Band bottom of a hexagonal array of quantum dots with space group P3̄m1

A particle in the infinite continuum has H = −∇²/(4π²) + V. The cell is spanned by two unit vectors 120° apart and a perpendicular one of length 1. With centres in fractional coordinates, V = −0.6 in balls of radius 0.28 centred at (1/3, 2/3, 1/3) and (2/3, 1/3, 2/3); and V = 0 elsewhere. Bound its least energy E₀.

Bounds are rounded outwards (lower ones down, upper ones up), and each term in a sum's upper bound is rounded up. Percentage widths come from the printed numbers.

The balls fill f = 2×(4π/3)×0.28³/(√3/2) ≈ 0.212355 of the cell. So ⟨V⟩ ≈ −0.127413, its variance is σ² ≈ 0.06021, and −0.6 ≤ E₀ ≤ −0.1274. Wave vectors are listed in the reciprocal basis, so exp(2πi G·r) is periodic for integers G = (h, j, l), and |G|² = (4/3)[h² + hj + j² + 0.75l²]. The ground state is periodic, and every wave but the constant has kinetic energy t = |G|² ≥ 1. Temple's bound is ⟨V⟩ − σ²/(1 − 0.6 − ⟨V⟩) ≥ −0.242. Capping all those t at 1 lowers H to 1 + V minus the projector on the constant. So E is a lower bound if 1 + V − E is positive, with harmonic mean at least 1. At E = −0.2092 that mean is 1/(0.212355/0.6092 + 0.787645/1.2092) ≈ 1.00004.

The Fourier coefficients are V(G) = V f F S, where F = 3(sin x − x cos x)/x³ at x = 2π|G| × radius, and S is the mean of exp(−2πi G·r) over the centres. Let w sum |V(G)|² over a set of equivalent G, so that by Parseval the w total σ². Off the constant, H ≥ t − 0.6, so by the Schur complement any E below 0.4 with Σ w/(t − 0.6 − E) ≤ ⟨V⟩ − E is a lower bound. Try E = −0.1631, with F and w calculated from unrounded values:

G | count | t | x | F | S | w | w/(t − 0.4369) ≤
(0, 0, 1) | 2 | 1 | 1.76 | 0.723 | −0.5 | 0.004241 | 0.00754
(1, 0, 0) | 6 | 4/3 | 2.03 | 0.644 | −0.5 | 0.01009 | 0.01126
(1, 0, 1) | 6 | 7/3 | 2.69 | 0.441 | −0.5 | 0.004738 | 0.00250
(0, 1, 1) | 6 | 7/3 | 2.69 | 0.441 | 1 | 0.01895 | 0.01000
(1, 1, 0) | 6 | 4 | 3.52 | 0.200 | 1 | 0.003894 | 0.00110
(0, 0, 2) | 2 | 4 | 3.52 | 0.200 | −0.5 | 0.000325 | 0.00010
(1, 1, 1) | 12 | 5 | 3.93 | 0.101 | −0.5 | 0.000497 | 0.00011
(2, 0, 0) | 6 | 16/3 | 4.06 | 0.074 | −0.5 | 0.000134 | 0.00003
(1, 0, 2) | 6 | 16/3 | 4.06 | 0.074 | 1 | 0.000538 | 0.00011
(0, 1, 2) | 6 | 16/3 | 4.06 | 0.074 | −0.5 | 0.000134 | 0.00003

The remaining 0.01667, or 28% of σ², has t ≥ 19/3 and adds at most 0.00283. The total, 0.03561, is under ⟨V⟩ − E ≥ 0.03568, so E₀ ≥ −0.1631, which beats −0.2092.

In real space, cut out a ball of radius 0.333 around each dot, with a free (Neumann) wall, which can only lower the energy. These don't overlap, and H ≥ 0 between them. At E = −0.3663 the radial solution sin(qr)/r has q ≈ 3.0375, no node, and u′/u ≈ −0.9057 at r = 0.28. The outer solution, with decay rate 3.8028 and no slope at the wall, has the lower value −0.9061 there. Joined, they make a positive u with Hu ≥ Eu, so E₀ ≥ −0.3663, which is no better than −0.1631.

Now keep all waves below t = Λ, and write [g] for a function's matrix in them. Schur's bound subtracts ([V²] − [V]²)/(Λ − 0.6 − E) from [V]. Capping the kinetic energy at Λ replaces [V] by [1/(Λ + V − E)]⁻¹ − Λ + E, since a positive g is at least [1/g]⁻¹. Either way, E is a lower bound if t plus that matrix has no eigenvalue below E.

waves | Λ | Ritz (upper) | Schur | capped | width/(⟨V⟩ − E₀) | time
1 | 1 | −0.127 | −0.224 | −0.210 | 303% | 4 ms
21 | 4 | −0.1517 | −0.1600 | −0.1592 | 27% | 5 ms
59 | 19/3 | −0.1539 | −0.1572 | −0.1571 | 12% | 10 ms
145 | 12 | −0.1542 | −0.1557 | −0.1557 | 5.5% | 29 ms
405 | 25 | −0.15466 | −0.15511 | −0.15510 | 1.6% | 0.3 s
1057 | 44 | −0.15477 | −0.15496 | −0.15496 | 0.69% | 3.2 s

So −0.15496 ≤ E₀ ≤ −0.15477. The table's percentages take ⟨V⟩ − E₀ as 0.027357. From 145 waves on, the width falls about as Λ^−1.6. The Ritz state has kinetic energy 0.031, and 31% of its weight in the balls, which fill 21%.

Second-order perturbation theory has Σw/t ≈ 0.00424 + 0.00757 + 0.00203 + 0.00812 + 0.00097 + 0.00008 + 0.00010 + 0.00003 + 0.00010 + 0.00003, plus at most 0.00264. Its energy, in [−0.1534, −0.1506], is provably too high.

At other strengths:

V scaled by | ⟨V⟩ | capped, one wave | E₀ from 405 waves
−1 | 0.1274 | 0.0840 | [0.10625, 0.10656]
0.25 | −0.0319 | −0.0360 | [−0.03343, −0.03339]
1 | −0.1274 | −0.2092 | [−0.15510, −0.15466]
4 | −0.5097 | −1.6999 | [−1.0514, −1.0433]